Be₂⁷⁺ at a bond length of 0.5: bounding the mean distance from a nucleus from both sides by a moment bootstrap

An electron moves around two fixed nuclei on the z axis: A, of charge 4, at z = −0.25, and B, of charge 4, at z = 0.25. Its distances are a from A and b from B. E is the ground-state energy. In atomic units, without the constant Coulomb energy between A and B,
  H = −∇²/2 + V, with V = −4/a − 4/b.
Take it as known from a trial state that E ≤ −17.64214. The trial state's other means are not bounds, however. The task is to bound the mean distance from a nucleus in the exact state, without a basis set.

Use the prolate spheroidal coordinates λ = 2(a + b) and μ = 2(a − b), and let p = λ² − μ², so that λ ≥ 1, −1 ≤ μ ≤ 1 and V = −32λ/p. The lowest state is unique and has no nodes, so it is a function of λ and μ that is even in μ. With Δ = ∇²,
  |∇λ|² = 16(λ² − 1)/p, |∇μ|² = 16(1 − μ²)/p, ∇λ·∇μ = 0, Δλ = 32λ/p, Δμ = −32μ/p.
The quantity to bound is the mean of O = λ/4. In the trial state, which comes from a large variational calculation, this mean is about 0.415 (computed).

Let ψ be the lowest state, ⟨X⟩ the mean of X with weight |ψ|², and g = ∇ ln ψ. For any function f, ⟨f(H − E)⟩ = 0, which after integrating by parts reads
  ⟨f|g|²/2 + f(V − E) − Δf/4⟩ = 0.
For any vector field Y, integrating by parts gives
  ⟨Y·g + div Y/2⟩ = 0,
where div(h∇v) = ∇h·∇v + hΔv. Here Y and ∇f must stay bounded near the charges, have no jumps, and grow at most like a power, so that no boundary term is left. The bootstrap keeps a few of these identities, forgets that they come from a wave function, and allows any probability distribution of the configuration and of g that satisfies them. The bound is the most extreme mean of any allowed distribution. An identity that this distribution already satisfies can't improve it alone. One that it violates may not either, if other distributions tie with it. To prove a bound, add the identities with multipliers, so that f and Y become sums. Completing the square in g gives
  ⟨f(V − E) − Δf/4 + div Y/2 − |Y|²/(2f)⟩ ≤ 0, provided that f ≥ 0.
As f ≥ 0, this stays true with E raised to −17.64214. Call the function in these brackets U. Then if O + U ≥ C everywhere, ⟨O⟩ ≥ C, and if O − U ≤ C everywhere, ⟨O⟩ ≤ C. “Proved” means that this was verified rigorously for all configurations by Bernstein subdivision. Proved bounds are rounded outwards. Limits are for ε → 0⁺, and a vanishing probability can still add to a mean that is large there. The distributions are rounded, so they meet even the kept identities only to within about 3% of their terms.

Each round scans a list of 26 simple identities for single additions, taking each f with its matching Y. It also looks for groups, by adding all the identities up to some degree and, if they gain, dropping the least useful in turn. It sets aside additions that gain too little, are numerically doubtful, or would bring more than 6 new identities or 14 in all. Of the rest it keeps the one with the largest estimate of ln(old gap/new gap)/(n + 1), even if another has a better bound. Here n is the number of identities added, and the gap is to the trial state's mean of O. Any other additions shown are picked afterwards, and only if their bounds are worse and don't nearly tie. The tests on the distributions also come afterwards, and play no part in the choice.

First the lower bound. Start with (1) and (2):
  (1) f = 1: ⟨|g|²⟩/2 − 32⟨λ/p⟩ − E = 0.
  (2) Y = ∇λ: ⟨∇λ·g⟩ + 16⟨λ/p⟩ = 0.
With f = 0.0008 and Y = 0.003∇λ, ⟨O⟩ ≥ 0.285 is proved.

Round 1. Some of the candidate identities:
  (3) Y = λμ∇μ: ⟨λμ∇μ·g⟩ + 8⟨λ/p⟩ − 24⟨λμ²/p⟩ = 0.
Adding identities to those kept so far would give (computed):
  (3): ⟨O⟩ ≥ 0.334
Keep (3). With f = 0.016 and Y = 0.028∇λ − 0.009λμ∇μ, ⟨O⟩ ≥ 0.333 is proved.
The allowed distribution with the smallest ⟨O⟩ is about this one (computed), which no wave function has:
  probability 1 at λ = 1.34, μ = 0.68 (0.17 from B), with g = −1.75∇λ + 0.51∇μ

Round 2. Some of the candidate identities, tested on this distribution with E = −17.64214:
  (4) f = λ: ⟨λ|g|²⟩/2 − 8⟨λ/p⟩ − 32⟨λ²/p⟩ − E⟨λ⟩ = 0.
    Here the left side is 20.7 − 8.0 − 43.1 + 23.6 ≈ −6.8.
  (5) Y = λ∇λ: ⟨λ∇λ·g⟩ + 24⟨λ²/p⟩ − 8⟨1/p⟩ = 0.
    Here the left side is −22.4 + 32.3 − 6.0 ≈ 3.9.
  (6) Y = μ∇μ: ⟨μ∇μ·g⟩ + 8⟨1/p⟩ − 24⟨μ²/p⟩ = 0.
    Here the left side is 2.24 + 6.00 − 8.32 ≈ −0.08.
  (7) Y = μ²∇λ: ⟨μ²∇λ·g⟩ + 16⟨λμ²/p⟩ = 0.
    Here the left side is −7.73 + 7.44 ≈ −0.29.
  (8) f = λ²: ⟨λ²|g|²⟩/2 + 8⟨1/p⟩ − 24⟨λ²/p⟩ − 32⟨λ³/p⟩ − E⟨λ²⟩ = 0.
    Here the left side is 27.8 + 6.0 − 32.3 − 57.8 + 31.7 ≈ −24.6.
  (9) Y = λ²∇λ: ⟨λ²∇λ·g⟩ + 32⟨λ³/p⟩ − 16⟨λ/p⟩ = 0.
    Here the left side is −30.0 + 57.8 − 16.1 ≈ 11.7.
Adding identities to those kept so far would give (computed):
  (4) and (5): ⟨O⟩ ≥ 0.363
  (6): no gain (meaning under about 1% of what is left to gain)
  (7): no gain
  (8) and (9): no gain
Keep (4) and (5). Leaving one of them out would give, for example (computed):
  (4) alone: no gain
With f = 0.026 + 0.0082λ and Y = (0.034 + 0.02λ)∇λ − 0.02λμ∇μ, ⟨O⟩ ≥ 0.36 is proved.
The allowed distribution with the smallest ⟨O⟩ is about this one (computed), which no wave function has:
  probability 1 at λ = 1.34, μ = 0.67 (0.17 from B), with g = −1.64∇λ + 0.49∇μ
  probability 0.12ε at λ = 1/ε + 1, μ = 1 (far away, on the axis, on the side of B), with g = −2.44∇λ + 2.44∇μ

Round 3. Some of the candidate identities, tested on this distribution with E = −17.64214:
  (10) f = λ³: ⟨λ³|g|²⟩/2 + 24⟨λ/p⟩ − 48⟨λ³/p⟩ − 32⟨λ⁴/p⟩ − E⟨λ³⟩ = 0.
    Here the left side tends to +∞.
  (11) Y = λ³∇λ: ⟨λ³∇λ·g⟩ + 40⟨λ⁴/p⟩ − 24⟨λ²/p⟩ = 0.
    Here the left side tends to −∞.
  (6) as above.
    Here the left side is 2.15 + 5.94 − 8.00 ≈ 0.09.
Adding identities to those kept so far would give (computed):
  (10) and (11): ⟨O⟩ ≥ 0.382
  (6): no gain
Keep (10) and (11). Leaving one of them out would give, for example (computed):
  (10) alone: ⟨O⟩ ≥ 0.381
With f = 0.03284 − 0.009λ + 0.00016λ³ and Y = (0.034 − 0.001λ − 0.0002λ³)∇λ − 0.011λμ∇μ, ⟨O⟩ ≥ 0.38 is proved.
The allowed distribution with the smallest ⟨O⟩ is about this one (computed), which no wave function has:
  probability 0.81 at λ = 1.41, μ = 0.55 (0.22 from B), with g = −1.55∇λ + 0.41∇μ
  probability 0.14 at λ = 2.37, μ = 0.53 (0.46 from B), with g = −2.12∇λ + 1.01∇μ
  probability 0.05 at λ = 1, μ = 0.9 (between A and B, 0.025 from B), with g = −1.37∇λ + 0.413∇μ

Round 4. Some of the candidate identities, tested on this distribution with E = −17.64214:
  (6) as above.
    Here the left side is 1.67 + 6.16 − 8.78 ≈ −0.95.
  (9) as above.
    Here the left side is −46.5 + 62.7 − 16.0 ≈ 0.2.
  (8) as above.
    Here the left side is 44.4 + 6.2 − 32.8 − 62.7 + 43.2 ≈ −1.7.
  (12) f = μ²: ⟨μ²|g|²⟩/2 − 8⟨1/p⟩ + 24⟨μ²/p⟩ − 32⟨λμ²/p⟩ − E⟨μ²⟩ = 0.
    Here the left side is 4.2 − 6.2 + 8.8 − 13.9 + 5.7 ≈ −1.4.
  (7) as above.
    Here the left side is −4.72 + 6.97 ≈ 2.25.
Adding identities to those kept so far would give (computed):
  (6): ⟨O⟩ ≥ 0.392
  (9): no gain
  (8) and (9): ⟨O⟩ ≥ 0.385
  (7) and (12): ⟨O⟩ ≥ 0.390
Keep (6). With f = 0.0663 − 0.0244λ + 0.0005λ³ and Y = (0.0663 − 0.016λ − 0.00006λ³)∇λ + (0.005λμ − 0.03μ)∇μ, ⟨O⟩ ≥ 0.391 is proved.

Now the upper bound. Start with (1) and (2).
No bound is found with these alone, so the search first adds (4), (5) and (6).
With f = 0.0051 + 0.0212λ and Y = (0.022 + 0.018λ)∇λ − 0.03μ∇μ, ⟨O⟩ ≤ 0.439 is proved.
The allowed distribution with the largest ⟨O⟩ is about this one (computed), which no wave function has:
  probability 0.66 at λ = 1.27, μ = 0.65 (0.16 from B), with g = −1.4∇λ + 0.609∇μ
  probability 0.34 at λ = 2.7, μ = 1 (on the axis, 0.43 from B), with g = −1.13∇λ + 0.481∇μ

Round 1. Some of the candidate identities, tested on this distribution with E = −17.64214:
  (13) Y = μ⁴∇λ: ⟨μ⁴∇λ·g⟩ + 16⟨λμ⁴/p⟩ = 0.
    Here the left side is −7.51 + 4.35 ≈ −3.16.
  (8) as above.
    Here the left side is 35.4 + 4.9 − 30.9 − 70.4 + 62.5 ≈ 1.5.
  (9) as above.
    Here the left side is −57.1 + 70.4 − 13.6 ≈ −0.3.
  (14) f = μ⁴: ⟨μ⁴|g|²⟩/2 − 48⟨μ²/p⟩ + 80⟨μ⁴/p⟩ − 32⟨λμ⁴/p⟩ − E⟨μ⁴⟩ = 0.
    Here the left side is 4.6 − 13.8 + 12.2 − 8.7 + 8.1 ≈ 2.4.
  (7) as above.
    Here the left side is −9.36 + 7.10 ≈ −2.26.
Adding identities to those kept so far would give (computed):
  (8) and (9): ⟨O⟩ ≤ 0.4335
  (13) and (14): ⟨O⟩ ≤ 0.4233
  (7): ⟨O⟩ ≤ 0.4343
Keep (13) and (14). Leaving one of them out would give, for example (computed):
  (13) alone: ⟨O⟩ ≤ 0.4341
  (14) alone: ⟨O⟩ ≤ 0.4375
With f = 0.0105 + 0.0266λ − 0.0046μ⁴ and Y = (0.0303 + 0.027λ − 0.011μ⁴)∇λ − 0.043μ∇μ, ⟨O⟩ ≤ 0.4237 is proved.
The allowed distribution with the largest ⟨O⟩ is about this one (computed), which no wave function has:
  probability 0.55 at λ = 1.39, μ = 0.8 (0.15 from B), with g = −1.39∇λ + 0.755∇μ
  probability 0.24 at λ = 1.14, μ = 0 (in the midplane), with g = −1.5∇λ
  probability 0.21 at λ = 3.09, μ = 0.55 (0.64 from B), with g = −1.22∇λ + 0.26∇μ

Round 2. Some of the candidate identities, tested on this distribution with E = −17.64214:
  (15) Y = λ²μ∇μ: ⟨λ²μ∇μ·g⟩ + 8⟨λ²/p⟩ − 24⟨λ²μ²/p⟩ = 0.
    Here the left side is 3.2 + 10.2 − 14.2 ≈ −0.8.
  (16) Y = λμ²∇λ: ⟨λμ²∇λ·g⟩ + 24⟨λ²μ²/p⟩ − 8⟨μ²/p⟩ = 0.
    Here the left side is −11.4 + 14.2 − 2.2 ≈ 0.6.
  (7) as above.
    Here the left side is −6.79 + 6.40 ≈ −0.39.
  (12) as above.
    Here the left side is 5.1 − 5.1 + 6.7 − 12.8 + 7.3 ≈ 1.2.
  (17) f = λμ²: ⟨λμ²|g|²⟩/2 − 8⟨λ/p⟩ + 16⟨λμ²/p⟩ − 32⟨λ²μ²/p⟩ − E⟨λμ²⟩ = 0.
    Here the left side is 8.2 − 7.0 + 6.4 − 18.9 + 12.1 ≈ 0.8.
  (8) as above.
    Here the left side is 36.6 + 5.1 − 30.7 − 66.8 + 59.6 ≈ 3.8.
  (9) as above.
    Here the left side is −55.0 + 66.8 − 14.0 ≈ −2.2.
Adding identities to those kept so far would give (computed):
  (15): ⟨O⟩ ≤ 0.4226
  (7): ⟨O⟩ ≤ 0.4229
  (7) and (12): ⟨O⟩ ≤ 0.4212
  (8) and (9): ⟨O⟩ ≤ 0.4211
  (16) and (17): ⟨O⟩ ≤ 0.4199
Keep (16) and (17). Leaving one of them out would give, for example (computed):
  (16) alone: no gain
  (17) alone: no gain
With f = 0.00778 + 0.0293λ + 0.0037λμ² − 0.0023μ⁴ and Y = (0.0273 + 0.031λ + 0.006λμ² − 0.007μ⁴)∇λ − 0.038μ∇μ, ⟨O⟩ ≤ 0.4201 is proved.
The allowed distribution with the largest ⟨O⟩ is about this one (computed), which no wave function has:
  probability 0.42 at λ = 1.57, μ = 0 (in the midplane), with g = −1.41∇λ
  probability 0.28 at λ = 1.5, μ = 0.9 (0.15 from B), with g = −1.4∇λ + 0.625∇μ
  probability 0.16 at λ = 2.48, μ = 0.56 (0.48 from B), with g = −1.3∇λ + 0.26∇μ
  probability 0.14 at λ = 1, μ = 0.65 (between A and B, 0.088 from B), with g = −1.56∇λ + 0.646∇μ
  probability 0.067ε at λ = 1/ε + 1, μ = 1 (far away, on the axis, on the side of B), with g = −1.12∇λ

Round 3. Some of the candidate identities, tested on this distribution with E = −17.64214:
  (15) as above.
    Here the left side is 2.0 + 10.1 − 12.2 ≈ −0.1.
  (7) as above.
    Here the left side is −5.33 + 5.76 ≈ 0.43.
  (8) as above.
    Here the left side tends to +∞.
  (9) as above.
    Here the left side tends to −∞.
  (18) Y = μ³∇μ: ⟨μ³∇μ·g⟩ + 24⟨μ²/p⟩ − 40⟨μ⁴/p⟩ = 0.
    Here the left side is 0.68 + 6.44 − 6.94 ≈ 0.18.
  (3) as above.
    Here the left side is 1.55 + 6.96 − 8.64 ≈ −0.13.
Adding identities to those kept so far would give (computed):
  (15): no gain
  (7): ⟨O⟩ ≤ 0.4194
  (7), (8) and (9): ⟨O⟩ ≤ 0.4169
  (18): ⟨O⟩ ≤ 0.4197
  (3): ⟨O⟩ ≤ 0.4198
Keep (7), (8) and (9). Leaving one of them out would give, for example (computed):
  (8) and (9) alone: ⟨O⟩ ≤ 0.4186
  (7) and (8) alone: ⟨O⟩ ≤ 0.4183
With f = 0.02486 − 0.00318λ + 0.0085λ² + 0.00415λμ² − 0.001μ⁴ and Y = (0.0338 − 0.0053λ + 0.012λ² + 0.005μ² + 0.004λμ² − 0.0044μ⁴)∇λ − 0.0286μ∇μ, ⟨O⟩ ≤ 0.417 is proved.
The allowed distribution with the largest ⟨O⟩ is about this one (computed), which no wave function has:
  probability 0.41 at λ = 1.35, μ = 0.22 (0.28 from B), with g = −1.35∇λ + 0.17∇μ
  probability 0.28 at λ = 2.53, μ = 0.6 (0.48 from B), with g = −1.36∇λ + 0.23∇μ
  probability 0.2 at λ = 1.14, μ = 0.75 (0.098 from B), with g = −1.37∇λ + 0.619∇μ
  probability 0.11 at λ = 1.6, μ = 1 (on the axis, 0.15 from B), with g = −1.34∇λ + 0.606∇μ

Round 4. Some of the candidate identities, tested on this distribution with E = −17.64214:
  (10) as above.
    Here the left side is 76 + 20 − 96 − 115 + 111 ≈ −4.
  (11) as above.
    Here the left side is −111 + 143 − 30 ≈ 2.
  (15) as above.
    Here the left side is 1.8 + 10.0 − 12.1 ≈ −0.3.
Adding identities to those kept so far would give (computed):
  (10) and (11): ⟨O⟩ ≤ 0.41625
  (15): ⟨O⟩ ≤ 0.41618
Keep (15). With f = 0.009104 + 0.00075λ + 0.0076λ² + 0.00296λμ² − 0.0007μ⁴ and Y = (0.01458 − 0.0022λ + 0.011λ² + 0.0066μ² + 0.0025λμ² − 0.0017μ⁴)∇λ + (−0.013μ − 0.0036λ²μ)∇μ, ⟨O⟩ ≤ 0.41624 is proved.

Together, 0.391 ≤ ⟨O⟩ ≤ 0.41624.